Lower bounds from smaller clusters, for an exciton on a neutral double donor with hole mass 1.5 and electron mass 1 in a plane

Five point charges move in a continuous plane, with H = Σ pᵢ²/2mᵢ + Σᵢ<ⱼ qᵢqⱼ/rᵢⱼ and ħ = 1. Particles 1 to 5 have charges +2, +1, −1, −1, −1 and masses ∞, 1.5, 1, 1, 1. E is the bottom of the spectrum. No exclusion principle is imposed, as if identical particles were bosons or all had different internal states. Labels such as 13 name groups of particles. Bound E by splitting H.

Bounds are rounded outwards (lower ones down, upper ones up). Gaps, and percentages of them, come from the printed numbers.

If H is split into pieces, E is at least the sum of their ground energies. An attraction −g/r with kinetic energy νk²/2, where the momentum k is conjugate to the separation, has the ground energy −2g²/ν. An isolated pair has ν = 1/mᵢ + 1/mⱼ:
attracting pairs | g | ν | energy alone
13, 14, 15 | 2 | 1 | −8
23, 24, 25 | 1 | 5/3 | −1.2

Drop the repulsions (12, 34, 35, 45) and divide each particle's kinetic energy equally among its attractions. Rounded down, the pairs get ν₁₃ = ν₁₄ = ν₁₅ = 0.5; ν₂₃ = ν₂₄ = ν₂₅ = 13/18, so E ≥ −2[3 × 4/0.5 + 3 × 1/(13/18)] ≥ −56.308. Better, particle 2 gives 1/3 to 23, 1/3 to 24 and 1/3 to 25; 3 gives 0.81 to 13 and 0.19 to 23; 4 gives 0.81 to 14 and 0.19 to 24; 5 gives 0.81 to 15 and 0.19 to 25. Then ν₁₃ = ν₁₄ = ν₁₅ = 0.81; ν₂₃ = ν₂₄ = ν₂₅ = 0.4122, and E ≥ −2[3 × 4/0.81 + 3 × 1/0.4122] ≥ −44.186.

Any combination Σcₙpₙ with cⱼ − cᵢ = 1 (and c₁ = 0) is conjugate to the separation of i and j. A semidefinite program picks
k₁₃ = 0.127p₂ + p₃ + 0.015p₄ + 0.015p₅, ν₁₃ = 0.88
k₁₄ = 0.127p₂ + 0.015p₃ + p₄ + 0.015p₅, ν₁₄ = 0.88
k₁₅ = 0.127p₂ + 0.015p₃ + 0.015p₄ + p₅, ν₁₅ = 0.88
k₂₃ = −0.574p₂ + 0.426p₃ − 0.054p₄ − 0.054p₅, ν₂₃ = 0.63
k₂₄ = −0.574p₂ − 0.054p₃ + 0.426p₄ − 0.054p₅, ν₂₄ = 0.63
k₂₅ = −0.574p₂ − 0.054p₃ − 0.054p₄ + 0.426p₅, ν₂₅ = 0.63
To three decimals, Σνk² is 0.665p₂² + 0.998p₃² + 0.998p₄² + 0.998p₅² − 0.001p₃·p₄ − 0.001p₃·p₅ − 0.001p₄·p₅, and twice the kinetic energy is 0.667p₂² + p₃² + p₄² + p₅². Unrounded, the latter minus the former is positive semidefinite. So E ≥ −2[3 × 4/0.88 + 3 × 1/0.63] ≥ −36.797.

A triple can also keep part of a repulsion. Each takes a positive part of the kinetic form, which fixes its three ν (rounded here, with their shares of the isolated values; the rest of each is spent in triples that lack that pair). Its energy is at least inf (hφ)/φ for its Hamiltonian h and any φ > 0 (Barta). Here log φ is a polynomial of 255 terms in compactified distances, and Bernstein expansions verify the infimum. With optimized shares:
134 (and likewise 135, 145): potential −0.78/r₁₃ − 0.78/r₁₄ + 0.96/r₃₄, with ν₁₃ = 0.3525 (35%), ν₁₄ = 0.3525 (35%), ν₃₄ = 0.6079 (30%). Its pair 13 alone would have −3.452, and the triple is above −3.5004.
234 (and likewise 235, 245): potential −0.035/r₂₃ − 0.035/r₂₄ + 0.04/r₃₄, with ν₂₃ = 0.03213 (1.9%), ν₂₄ = 0.03213 (1.9%), ν₃₄ = 0.00261 (0.13%). Its pair 23 alone would have −0.0763, and the triple is above −0.0890.
123 (and likewise 124, 125): potential −0.44/r₁₃ − 0.93/r₂₃ + (2/3)/r₁₂, with ν₁₃ = 0.2861 (29%), ν₂₃ = 0.8299 (50%), ν₁₂ = 0.1733 (26%). Its pair 23 alone would have −2.084, and the triple is above −2.1503.
So E ≥ −3 × 3.5004 − 3 × 0.0890 − 3 × 2.1503 ≥ −17.220.

From above, 300 correlated Gaussians give E ≤ −14.504, in ball arithmetic. Relative to that energy:
pieces | E ≥ | gap | seconds
pairs, equal shares | −56.308 | 288% | –
pairs, tuned shares | −44.186 | 205% | –
pairs, mixed momenta | −36.797 | 154% | 0.02
triples | −17.220 | 19% | 110
Thus −17.220 ≤ E ≤ −14.504, from the row for triples. Triples close 88% of the gap that pairs leave.

The rest is uncertified. The triples' own trial energies add up to −16.956, so up to about 9.7% of their gap comes from bounding them, and the rest from the splitting. With the repulsions dropped, the best triples would give about −35.1. In the Gaussian state the repulsion is 3.80 (12) and 8.49 (34, 35, 45), or 55% of the pairs' gap of 22.293. Each triple's mean in that state exceeds its bound. The last column is the loss, relative to |E|, of the best splitting without that triple and its copies.
triple | mean | excess, over all copies | loss without it
134 (×3) | −3.0903 | 1.2303 | 56%
234 (×3) | 0.0018 | 0.2724 | 1.3%
123 (×3) | −1.7462 | 1.2123 | 44%

The relaxations' optimal ⟨1/r⟩, beside the Gaussian state's:
pairs | coupling | pairs' optimum | triples' optimum | Gaussians
12 | +2 | dropped | 1.9 | 1.90
13, 14, 15 | −2 | 9.09 | 5.4 | 5.77
23, 24, 25 | −1 | 6.35 | 3.4 | 2.23
34, 35, 45 | +1 | dropped | 1.5 | 2.83